Adding strictly correlated atoms to 8 sites of a face-centred cubic lattice

A finite lattice model has any number of atoms, at most one per site. With coordinates in units of 1/√2, the sites are A (1,0,0), B (1,1,1), C (1,2,2), D (2,3,2), E (0,2,3), F (2,2,3), G (1,3,3), H (0,3,4). The soft-core pair energy 100/(1 + r⁶/27) is rounded to w = 96, 77, 50, 30, 7, 4, 1 at squared distances r² = 1, 2, 3, 4, 7, 9, 13. For 0 ≤ x ≤ 0.8 the mean occupations are ρ = A x, B 0.1 + x, C 0.5, D 0.5, E 0.5, F 0.4, G 0.5, H 0.2 + x. A plan is a mixture of configurations (lists of occupied sites) with these means, and V(x) is the least mean repulsion of any plan.

The pair energies are
   B  C  D  E  F  G  H
A 96 30  7  7  7  4  1
B    96 50 50 50 30  7
C       96 96 96 96 50
D          50 96 96 30
E             77 96 96
F                96 50
G                   96

Lower bounds. For a potential u on the sites, let c be the least of repulsion minus summed u over the 256 configurations. Averaging over a plan gives V(x) ≥ c + Σ u_i ρ_i(x), a line of slope u_A + u_B + u_H. Each u below is optimal at the stated x, and a configuration that attains c is in brackets.
1. At x = 0, u = (18, 99, 204, 165, 185, 185, 204, 119) has c = 260 − 572 = −312 (ADEG) and Σuρ = 486.7 + 236x, so V ≥ 174.7 + 236x.
2. At x = 0.8, u = (131, 280, 349, 260, 283, 280, 306, 214) has c = 506 − 1280 = −774 (ABCGH) and Σuρ = 781.8 + 625x, so V ≥ 7.8 + 625x.
3. Lines 1 and 2 cross at x ≈ 0.43, where u = (38, 150, 285, 219, 242, 239, 268, 179) has c = 214 − 721 = −507 (ACDH) and Σuρ = 653.4 + 367x, so V ≥ 146.4 + 367x.
4. Lines 1 and 3 cross at x ≈ 0.22, where u = (38, 150, 259, 196, 216, 216, 239, 150) has c = 214 − 643 = −429 (ACDH) and Σuρ = 586.4 + 338x, so V ≥ 157.4 + 338x.
5. Lines 2 and 3 cross at x ≈ 0.54, where u = (111, 226, 295, 226, 249, 246, 272, 183) has c = 394 − 995 = −601 (ABDEH) and Σuρ = 678.6 + 520x, so V ≥ 77.6 + 520x.
6. Lines 1 and 4 cross at x ≈ 0.17, where u = (18, 130, 239, 196, 216, 216, 239, 150) has c = 260 − 669 = −409 (ADEG) and Σuρ = 574.4 + 298x, so V ≥ 165.4 + 298x.
7. Lines 3 and 4 cross at x ≈ 0.38, where u = (38, 150, 262, 196, 219, 216, 245, 156) has c = 214 − 652 = −438 (ACDH) and Σuρ = 593.6 + 344x, so V ≥ 155.6 + 344x.
8. Lines 3 and 5 cross at x ≈ 0.45, where u = (45, 157, 292, 223, 252, 246, 275, 186) has c = 463 − 998 = −535 (ACDEH) and Σuρ = 672.3 + 388x, so V ≥ 137.3 + 388x.
9. Lines 2 and 5 cross at x ≈ 0.66, where u = (114, 259, 328, 249, 286, 276, 302, 210) has c = 486 − 1210 = −724 (ABDEG) and Σuρ = 760.8 + 583x, so V ≥ 36.8 + 583x.
10. Lines 5 and 8 cross at x ≈ 0.45, where u = (108, 220, 292, 226, 249, 246, 275, 186) has c = 417 − 1015 = −598 (ABDGH) and Σuρ = 678.6 + 514x, so V ≥ 80.6 + 514x.
11. Lines 5 and 9 cross at x ≈ 0.65, where u = (114, 229, 298, 226, 249, 246, 272, 180) has c = 486 − 1090 = −604 (ABDEG) and Σuρ = 679.8 + 523x, so V ≥ 75.8 + 523x.
12. Lines 2 and 9 cross at x ≈ 0.69, where u = (118, 267, 336, 253, 290, 280, 306, 214) has c = 674 − 1422 = −748 (ABDEFH) and Σuρ = 774 + 599x, so V ≥ 26 + 599x.

Upper bounds. At both ends, and wherever the highest line changes, a plan attains it:
x = 0: 0.3 CG + 0.3 DEF + 0.1 BEG + 0.1 CDH + 0.1 CFH + 0.1 DEG costs 0.3·96 + 0.3·223 + 0.1·176 + 0.1·176 + 0.1·196 + 0.1·242 = 174.7.
Lines 1 and 6, x = 9.3/62 = 0.15: 0.25 CFH + 0.15 ADEG + 0.15 BFG + 0.15 CDE + 0.1 BEG + 0.1 CDH + 0.1 DEG costs 0.25·196 + 0.15·260 + 0.15·176 + 0.15·242 + 0.1·176 + 0.1·176 + 0.1·242 = 210.1.
Lines 6 and 4, x = 8/40 = 0.2: 0.3 CFH + 0.2 ADEG + 0.1 BDEG + 0.1 BEG + 0.1 BFG + 0.1 CDE + 0.1 CDH costs 0.3·196 + 0.2·260 + 0.1·372 + 0.1·176 + 0.1·176 + 0.1·242 + 0.1·176 = 225.
Lines 4 and 7, x = 1.8/6 = 0.3: 0.3 BDEG + 0.2 ACFH + 0.2 CFH + 0.1 ADEG + 0.1 BEG + 0.1 CDH costs 0.3·372 + 0.2·234 + 0.2·196 + 0.1·260 + 0.1·176 + 0.1·176 = 258.8.
Lines 7 and 3, x = 9.2/23 = 0.4: 0.35 ACFH + 0.3 BDEG + 0.1 BDEH + 0.05 ADEG + 0.05 BCGH + 0.05 BFGH + 0.05 CDH + 0.05 CEG costs 0.35·234 + 0.3·372 + 0.1·283 + 0.05·260 + 0.05·375 + 0.05·329 + 0.05·176 + 0.05·288 = 293.2.
Lines 3 and 8, x = 9.1/21 = 13/30: 11/30 ACFH + 0.3 BDEG + 0.1 BCGH + 0.1 BDEH + 1/15 ADEG + 1/30 BFGH + 1/30 CDEH costs (11/30)·234 + 0.3·372 + 0.1·375 + 0.1·283 + (1/15)·260 + (1/30)·329 + (1/30)·418 = 9163/30.
Lines 8 and 10, x = 56.7/126 = 0.45: 0.35 ACFH + 0.3 BDEG + 0.1 BCGH + 0.1 BDEH + 0.05 ACDEH + 0.05 ADEG + 0.05 BFGH costs 0.35·234 + 0.3·372 + 0.1·375 + 0.1·283 + 0.05·463 + 0.05·260 + 0.05·329 = 311.9.
Lines 10 and 5, x = 3/6 = 0.5: 0.3 ACFH + 0.3 BDEG + 0.1 ABFGH + 0.1 ACDEH + 0.1 BCGH + 0.1 BDEH costs 0.3·234 + 0.3·372 + 0.1·437 + 0.1·463 + 0.1·375 + 0.1·283 = 337.6.
Lines 5 and 11, x = 1.8/3 = 0.6: 0.2 ABFGH + 0.2 ACDEH + 0.2 BDEG + 0.1 ABDEH + 0.1 ACFH + 0.1 BCFH + 0.1 BCGH costs 0.2·437 + 0.2·463 + 0.2·372 + 0.1·394 + 0.1·234 + 0.1·349 + 0.1·375 = 389.6.
Lines 11 and 9, x = 39/60 = 0.65: 0.25 ABFGH + 0.25 ACDEH + 0.15 BCFH + 0.1 ABDEH + 0.1 BCGH + 0.1 BDEG + 0.05 ABDEG costs 0.25·437 + 0.25·463 + 0.15·349 + 0.1·394 + 0.1·375 + 0.1·372 + 0.05·486 = 415.75.
Lines 9 and 12, x = 10.8/16 = 0.675: 0.225 ABFGH + 0.225 ACDEH + 0.15 BCGH + 0.125 ABDEG + 0.125 BCFH + 0.1 ABDEH + 0.05 BDEFH costs 0.225·437 + 0.225·463 + 0.15·375 + 0.125·486 + 0.125·349 + 0.1·394 + 0.05·556 = 430.325.
Lines 12 and 2, x = 18.2/26 = 0.7: 0.2 ABFGH + 0.2 ACDEH + 0.2 BCGH + 0.1 ABDEFH + 0.1 ABDEG + 0.1 ABDEH + 0.1 BCFH costs 0.2·437 + 0.2·463 + 0.2·375 + 0.1·674 + 0.1·486 + 0.1·394 + 0.1·349 = 445.3.
x = 0.8: 0.3 ABDEFH + 0.2 ABCGH + 0.2 BCGH + 0.1 ABDEH + 0.1 ABFGH + 0.1 ACDEH costs 0.3·674 + 0.2·506 + 0.2·375 + 0.1·394 + 0.1·437 + 0.1·463 = 507.8.
Mixing neighbouring plans attains it in between, so V is exact throughout. Its greatest sag below its end-to-end chord is 50.17, and relative to that the largest gap was 56% with 2 lines, 27% with 3 or 4, 2.4% with 5, 2.2% with 6 to 8, 0.57% with 9 and 0.49% with 10 or 11.

At a kink two potentials are optimal, so their difference stops a combination of counts n from fluctuating:
x | slope | in every optimal plan
0.15 | 236 → 298 | 35n(CG) + 31n(BDEFH) = 97
0.2 | 298 → 338 | n(ABC) = 1
0.3 | 338 → 344 | 2n(GH) + n(CE) = 3
0.4 | 344 → 367 | n(CDEFGH) = 3
13/30 | 367 → 388 | 10n(E) + 7n(ABCFGH) + 4n(D) = 28, and also n(ABCDEFGH) = 4
0.45 | 388 → 514 | 21n(AB) + n(D) − n(E) = 21, and also n(AB) = 1
0.5 | 514 → 520 | 2n(B) + n(AC) − n(GH) = 1, and also n(BCDF) = 2
0.6 | 520 → 523 | n(ABC) − n(H) = 1
0.65 | 523 → 583 | 37n(E) + 30n(BCFGH) + 23n(D) = 120, and also n(BCDEFGH) = 4
0.675 | 583 → 599 | 2n(BC) + n(ADEFGH) = 6
0.7 | 599 → 625 | 13n(ABC) + 7n(D) − 7n(E) = 26, and also n(ABC) = 2
For any bias b between 388 and 514, V(x) − bx is least at x = 0.45. Of the slope's overall rise of 389, the kink where the total number is sharp carries 21 at x = 13/30 (four atoms). The mean total is whole at x = 0.1 and 23/30, with no kink.